Counting the levels of a sum of two powers

In the continuum in three dimensions, H = −∇² + V(r) (ħ = 1, mass ½), with V(r) = r² − 0.2/√r. For E = 20, 15 and 10, limit the number N(ℓ) of levels below E with angular momentum ℓ, and the total Σ(2ℓ + 1)N(ℓ).

Limits and their constants are rounded outwards to the digits shown (lower ones down, upper ones up), before being turned into whole counts. The tables' limits and the percentages come from the printed numbers.

In t = ln r, N(ℓ) counts the levels of −d²/dt² − q below −λ², where λ = ℓ + ½ and q = r²(E − V). At E = 20, q = 0.2r^(3/2) + 20r² − r⁴, which peaks at r ≈ 3.2 and vanishes at 4.48. As q ≤ 101.13 ≤ 10.5², only ℓ ≤ 9 can count (Hardy). Each nodal interval needs its own share of ∫q₊^p dt, where q₊ = max(q, 0) (Bargmann for p = 1, otherwise Glaser–Martin–Grosse–Thirring):
∫q₊ dt ≈ 101.263, times 1/2, gives N ≤ 50.64/λ
∫q₊² dt ≈ 6825.1, times 3/16, gives N ≤ 1280/λ³
∫q₊⁴ dt ≈ 4.7856×10⁷, times 945/8192, gives N ≤ 5521000/λ⁷
∫√q₊ dt ≈ 15.831, times 2/π, gives N ≤ 10.08, as V is monotonic (Calogero–Cohn)
Solvable wells in t, with y ∝ r^b, give both limits. Morse's c + A(2y − y²) has ⌈(√A − √(λ² − c))/|b| − ½⌉ levels. A negative count means none. Interval arithmetic proves:
(a) Aimed at ℓ = 6, y = (r/3.2)² allows q ≥ −9.73 + 110(2y − y²), so N ≥ ⌈4.744 − √(λ² + 9.73)/2⌉.
(b) Aimed at ℓ = 0, y = (r/3)² allows q ≥ 91(2y − y²), so N ≥ ⌈4.269 − λ/2⌉.
(c) Aimed at ℓ = 6, y = (r/3.2)² allows q ≤ 1.92 + 100(2y − y²), so N ≤ ⌈4.500 − √(λ² − 1.92)/2⌉ for λ² > 1.92.
(d) Aimed at ℓ = 0, y = (r/3.3)² allows q ≤ 0.02 + 110(2y − y²), so N ≤ ⌈4.745 − √(λ² − 0.02)/2⌉.
The table has the three integral limits that depend on λ, which are to be rounded down, and the lettered ones, which are to be rounded up. Then come the range that all the limits prove, Calogero and Cohn's included, and the true N from a validated node count.
ℓ | p=1 | p=2 | p=4 | (a) | (b) | (c) | (d) | proved | N
0 | 101.3 | 10300 | 707000000 | 3.16 | 4.01 | none | 4.51 | 5 | 5
1 | 33.8 | 380 | 324000 | 3.01 | 3.51 | 4.22 | 3.999 | 4 | 4
2 | 20.3 | 81.92 | 9050 | 2.74 | 3.01 | 3.46 | 3.50 | 4 | 4
3 | 14.5 | 29.9 | 859 | 2.39 | 2.51 | 2.90 | 2.997 | 3 | 3
4 | 11.3 | 14.1 | 148 | 2.006 | 2.01 | 2.36 | 2.50 | 3 | 3
5 | 9.21 | 7.70 | 36.3 | 1.58 | 1.51 | 1.84 | 1.996 | 2 | 2
6 | 7.80 | 4.67 | 11.3 | 1.13 | 1.01 | 1.33 | 1.50 | 2 | 2
7 | 6.76 | 3.04 | 4.14 | 0.68 | 0.51 | 0.82 | 0.996 | 1 | 1
8 | 5.96 | 2.09 | 1.73 | 0.21 | 0.01 | 0.31 | 0.50 | 1 | 1
9 | 5.34 | 1.50 | 0.80 | −0.26 | −0.49 | −0.19 | −0.004 | 0 | 0
The total is exactly 5 + 12 + 20 + 21 + 27 + 22 + 26 + 15 + 17 = 165. For ℓ ≤ 9, Bargmann alone allows 957, and all the integrals 441. Numerically, as λ rises from ½, N drops at λ ≈ 1.07, 3.07, 5.06, 7.06 and 9.06. These have Σλ ≈ 25.32 and Σλ³ ≈ 1255, which are 50% and 98% of their Lieb–Thirring limits, 50.64 and 1280.

At E = 15, q = 0.2r^(3/2) + 15r² − r⁴, which peaks at r ≈ 2.7 and vanishes at 3.89. As q ≤ 57.16 ≤ 8.5², only ℓ ≤ 7 can count. The integrals are about 57.269, 2181.4, 4886200 and 11.913, so N ≤ 28.64/λ, 409.1/λ³, 563700/λ⁷ and 7.59.
(a) Aimed at ℓ = 0, y = (r/2.7)² allows q ≥ 55(2y − y²), so N ≥ ⌈3.208 − λ/2⌉.
(b) Aimed at ℓ = 0, y = (r/2.9)² allows q ≤ 0.02 + 64(2y − y²), so N ≤ ⌈3.500 − √(λ² − 0.02)/2⌉.
ℓ | p=1 | p=2 | p=4 | (a) | (b) | proved | N
0 | 57.3 | 3280 | 72200000 | 2.95 | 3.27 | 3–4 | 4
1 | 19.1 | 122 | 33000 | 2.45 | 2.76 | 3 | 3
2 | 11.5 | 26.2 | 924 | 1.95 | 2.26 | 2–3 | 3
3 | 8.19 | 9.55 | 87.7 | 1.45 | 1.76 | 2 | 2
4 | 6.37 | 4.49 | 15.1 | 0.95 | 1.26 | 1–2 | 2
5 | 5.21 | 2.46 | 3.71 | 0.45 | 0.76 | 1 | 1
6 | 4.41 | 1.49 | 1.15 | −0.05 | 0.26 | 0–1 | 1
7 | 3.82 | 0.97 | 0.43 | −0.55 | −0.24 | 0 | 0
The total, 84, is bracketed by 3 + 9 + 10 + 14 + 9 + 11 = 56 and 4 + 9 + 15 + 14 + 18 + 11 + 13 = 84.

At E = 10, q = 0.2r^(3/2) + 10r² − r⁴, which peaks at r ≈ 2.2 and vanishes at 3.18. As q ≤ 25.68 ≤ 5.5², only ℓ ≤ 4 can count. The integrals are about 25.753, 440.46, 198990 and 7.9998, so N ≤ 12.88/λ, 82.59/λ³, 22960/λ⁷ and 5.10.
(a) Aimed at ℓ = 0, y = (r/2.2)² allows q ≥ −0.08 + 25(2y − y²), so N ≥ ⌈2.000 − √(λ² + 0.08)/2⌉.
(b) Aimed at ℓ = 0, y = (r/2.3)² allows q ≤ 0.02 + 27(2y − y²), so N ≤ ⌈2.099 − √(λ² − 0.02)/2⌉.
ℓ | p=1 | p=2 | p=4 | (a) | (b) | proved | N
0 | 25.8 | 661 | 2940000 | 1.71 | 1.86 | 2 | 2
1 | 8.59 | 24.5 | 1350 | 1.23 | 1.36 | 2 | 2
2 | 5.16 | 5.29 | 37.7 | 0.74 | 0.86 | 1 | 1
3 | 3.68 | 1.93 | 3.57 | 0.24 | 0.36 | 1 | 1
4 | 2.87 | 0.91 | 0.62 | −0.26 | −0.14 | 0 | 0
The total is exactly 2 + 6 + 5 + 7 = 20.